Limits on short-range order in an alloy on the compressed body-centred tetragonal lattice

The infinite compressed body-centred tetragonal lattice consists of the integer points (x, y, z) with all three coordinates even or all odd, with metric R² = 2x² + 2y² + z². A fraction θ of the sites hold solute atoms (n = 1), and the rest host atoms (n = 0). Each symmetry class of pairs has a mean P = ⟨nᵢnⱼ⟩ and a Warren–Cowley parameter α = (P − θ²)/(θ − θ²).

class | R² | example | pairs per site
1 | 4 | (0,0,0) to (0,0,2) | 1
2 | 5 | (0,0,0) to (1,1,1) | 4
3 | 8 | (0,0,0) to (2,0,0) | 2
5 | 13 | (0,0,0) to (1,1,3) | 4

Bound α₅ from both sides, over all arrangements with (θ, α₁, α₂, α₃) = (1/4, 0.2, −0.15, 0.75), (1/2, −0.9, 0, −0.05), (1/5, 0.05, −0.25, 0.25), (1/2, 0.15, −0.5, 0.05) or (1/4, 0.05, −0.25, −0.3).

An inequality that holds in every state of a small cluster can be averaged over all the cluster's symmetry images. That makes it a linear constraint on the moments (θ, P₁, P₂, P₃, P₅) in any configuration, periodic or not. Below, a, b, c, … are the values on a cluster's sites, in order, and brackets give the classes of their pairs. Coexisting domains of periodic structures attain any weighted mean of their moments.

For (1/4, 0.2, −0.15, 0.75), P = (1 + 3α)/16.
Trivially P₁ ≥ 0, so α₁ ≥ −1/3. Let I be solute atoms only where z ≡ 0 mod 4 (4-site cell, space group P4/mmm), with moments (1/4, 0, 0, 1/4, 0). Pure I attains it.
On the pair a (0,0,0), b (0,0,2) [in class 1], L₁ = ⟨b(1−a)⟩ = θ − P₁ ≥ 0.
P₁ = θ − L₁ ≤ 1/4, so α₁ ≤ 1. Let II be the pure host, with moments (0, 0, 0, 0, 0). Let III be the pure solute, with moments (1, 1, 1, 1, 1). The mixture (3/4) II + (1/4) III attains it.

Now fix α₁ = 0.2, so that P₁ = 1/10.
Trivially P₂ ≥ 0, so α₂ ≥ −1/3. Let IV be solute atoms only where 3x + 3y + 2z ≡ 0 mod 12 (6-site cell, space group Cmmm), with moments (1/6, 0, 0, 0, 1/12). Let V be solute atoms only where z ≡ 0 mod 3 (3-site cell, space group I4/mmm), with moments (1/3, 0, 0, 1/3, 1/3). Let VI be solute atoms only where x ≡ 0 mod 2 (2-site cell, space group P4/mmm), with moments (1/2, 1/2, 0, 1/2, 0). The mixture (7/10) IV + (1/10) V + (1/5) VI attains it.
On the triangle a (0,0,0), b (1,1,1), c (0,0,2) [ac in class 1; ab, bc in 2], the integer N = a−b+c has ⟨N⟩ = θ and ⟨N²⟩ = 3θ + 2P₁ − 4P₂, so N(N−1) ≥ 0 gives L₂ = θ + P₁ − 2P₂ ≥ 0.
P₂ = (θ + P₁ − L₂)/2 ≤ 7/40, so α₂ ≤ 3/5. Let VII be solute atoms only where x − z ≡ 0 mod 4 (2-site cell, space group C2/m), with moments (1/2, 0, 1/4, 1/4, 1/4). The mixture (3/5) II + (3/10) VII + (1/10) III attains it.

Now fix α₂ = −0.15, so that P₁ = 1/10 and P₂ = 11/320.
Trivially P₃ ≥ 0, so α₃ ≥ −1/3. Let VIII be solute atoms only where x + y + z ≡ 0 mod 4 (4-site cell, space group I4/mmm), with moments (1/4, 0, 0, 0, 0). Let IX be solute atoms only at (0,0,0), with periods (0,0,2), (2,2,0), (2,−2,0) (4-site cell, space group P4/mmm), with moments (1/4, 1/4, 0, 0, 0). Let X be solute atoms only where x − y ≡ 0 mod 4 (2-site cell, space group Cmmm), with moments (1/2, 1/2, 1/4, 0, 1/4). The mixture (11/80) II + (3/5) VIII + (1/8) IX + (11/80) X attains it.
On (0,0,0), (2,0,0) [in class 3], L₃ = ⟨b(1−a)⟩ = θ − P₃ ≥ 0.
P₃ = θ − L₃ ≤ 1/4, so α₃ ≤ 1. Let XI be solute atoms only where z ≡ 0, 1 mod 4 (4-site cell, space group P4/nmm), with moments (1/2, 0, 1/4, 1/2, 1/4). The mixture (67/160) II + (39/160) V + (11/80) XI + (1/5) VI attains it.

Now fix α₃ = 0.75, so that P₁ = 1/10, P₂ = 11/320 and P₃ = 13/64.
Trivially P₅ ≥ 0, so α₅ ≥ −1/3. Let XII be solute atoms only where 3x + 3y + z ≡ 0, 1, 5 mod 12 (12-site cell, space group I-4m2), with moments (1/4, 0, 1/12, 0, 0). Let XIII be solute atoms only where z ≡ 0, 1, 2 mod 6 (6-site cell, space group P4/mmm), with moments (1/2, 1/6, 1/3, 1/2, 0). The mixture (19/80) II + (27/80) I + (3/16) XII + (9/160) XIII + (29/160) VI attains it.
On (0,0,−2), (0,0,0), (1,1,1) [ab in 1; bc in 2; ac in 5], (b+c−a)(b+c−a−1) ≥ 0 gives L₄ = θ − P₁ + P₂ − P₅ ≥ 0.
P₅ = θ − P₁ + P₂ − L₄ ≤ 59/320, so α₅ ≤ 13/20. Let XIV be host atoms only where z ≡ 0 mod 3 (3-site cell, space group I4/mmm), with moments (2/3, 1/3, 1/3, 2/3, 2/3). The mixture (119/320) II + (267/640) V + (27/320) VI + (3/32) X + (21/640) XIV attains it. These bounds on α₅ span 74% of a lone pair's range, −1/3 to 1.

For (1/2, −0.9, 0, −0.05), P = (1 + α)/4, so P₁ = 1/40, P₂ = 1/4 and P₃ = 19/80.
On the sites of L₄, (a+b+c−1)(a+b+c−2) ≥ 0 gives L₅ = 1 − 3θ + P₁ + P₂ + P₅ ≥ 0.
P₅ = 3θ + L₅ − 1 − P₁ − P₂ ≥ 9/40, so α₅ ≥ −1/10. Let XV be solute atoms only where x + y + z ≡ 0, 1 mod 4 (4-site cell, space group I4₁/amd), with moments (1/2, 0, 1/4, 0, 1/4). The mixture (21/40) XV + (3/8) XI + (3/40) XIII + (1/40) VI attains it.
On the sites of L₄, (a+b−c)(a+b−c−1) ≥ 0 gives L₆ = θ + P₁ − P₂ − P₅ ≥ 0.
P₅ = θ + P₁ − P₂ − L₆ ≤ 11/40, so α₅ ≤ 1/10. The mixture (1/40) II + (21/40) XV + (3/8) XI + (3/40) XIV attains it. These bounds on α₅ span 10% of a lone pair's range, −1 to 1.

For (1/5, 0.05, −0.25, 0.25), P = (1 + 4α)/25, so P₁ = 6/125, P₂ = 0 and P₃ = 2/25.
Trivially P₅ ≥ 0, so α₅ ≥ −1/4. The mixture (37/125) II + (12/25) VIII + (16/125) I + (12/125) VI attains it.
On the tetrahedron a (0,0,0), b (2,0,0), c (1,1,1), d (1,1,3) [cd in 1; ac, bc in 2; ab in 3; ad, bd in 5], N = a+b+c−d has ⟨N⟩ = 2θ and ⟨N²⟩ = 4θ − 2P₁ + 4P₂ + 2P₃ − 4P₅, so N(N−1) ≥ 0 gives L₇ = θ − P₁ + 2P₂ + P₃ − 2P₅ ≥ 0.
P₅ = (θ − P₁ + 2P₂ + P₃ − L₇)/2 ≤ 29/250, so α₅ ≤ 19/40. The mixture (17/125) II + (54/125) IV + (24/125) IX + (6/25) V attains it. These bounds on α₅ span 58% of a lone pair's range, −1/4 to 1.

For (1/2, 0.15, −0.5, 0.05), P = (1 + α)/4, so P₁ = 23/80, P₂ = 1/8 and P₃ = 21/80.
On (0,0,0), (2,0,0), (1,1,3) [ab in 3; ac, bc in 5], (a+b+c−1)(a+b+c−2) ≥ 0 gives L₈ = 1 − 3θ + P₃ + 2P₅ ≥ 0.
P₅ = (3θ + L₈ − 1 − P₃)/2 ≥ 19/160, so α₅ ≥ −21/40. The mixture (33/80) XV + (3/160) XIII + (81/160) VI + (1/16) X attains it.
On a (1,1,−1), b (0,0,0), c (2,0,0), d (1,−1,1), e (1,1,1), f (0,0,2), g (2,0,2), add these lines, whose means follow the arrows:
  −(f + g) − 2(b + c) − 3(d + e) → −12θ
  ab + ac + bd + be + cd + ce + df + dg + ef + eg → 10P₂
  2de + bc + fg → 4P₃
  −(af + ag) → −2P₅
Over 2⁷ states the least sum is −4, so L₉ = 2 − 6θ + 5P₂ + 2P₃ − P₅ ≥ 0.
P₅ = 2 − 6θ + 5P₂ + 2P₃ − L₉ ≤ 3/20, so α₅ ≤ −2/5. Let XVI be solute atoms only where 3x − z ≡ 0, 2 mod 8 (4-site cell, space group C2/m), with moments (1/2, 1/4, 1/8, 3/8, 3/8). The mixture (3/8) XV + (1/10) XVI + (9/20) VI + (3/40) X attains it. These bounds on α₅ span 6.3% of a lone pair's range, −1 to 1. They rule out α₅ = 0.

For (1/4, 0.05, −0.25, −0.3), P = (1 + 3α)/16, so P₁ = 23/320, P₂ = 1/64 and P₃ = 1/160.
Trivially P₅ ≥ 0, so α₅ ≥ −1/3. The mixture (1/80) II + (21/40) VIII + (3/16) XII + (21/80) IX + (1/80) VI attains it.
On a (1,−1,−1), b (1,1,−1), c (0,0,0), d (2,0,0), e (1,−1,1), f (1,1,1), g (0,0,2), k (2,0,2), add:
  −2(c + d + e + f) → −8θ
  2(ac + ad + bc + bd + ce + cf + de + df + eg + ek + fg + fk) → 24P₂
  3(ab + gk) + 2(cd + ef) → 10P₃
  −2(ag + ak + bg + bk) → −8P₅
Over 2⁸ states the least sum is −2, so L₁₀ = 1 − 4θ + 12P₂ + 5P₃ − 4P₅ ≥ 0.
P₅ = (1 − 4θ + 12P₂ + 5P₃ − L₁₀)/4 ≤ 7/128, so α₅ ≤ −1/24. Let XVII be solute atoms only where x − y + z ≡ 0 mod 3 (3-site cell, space group C2/m), with moments (1/3, 0, 1/12, 0, 1/6). The mixture (33/160) IV + (3/10) VIII + (23/80) IX + (3/160) V + (3/16) XVII attains it. These bounds on α₅ span 22% of a lone pair's range, −1/3 to 1. They rule out α₅ = 0.

The searches whose results were kept took 0.2 s, with candidate clusters and inequalities already listed.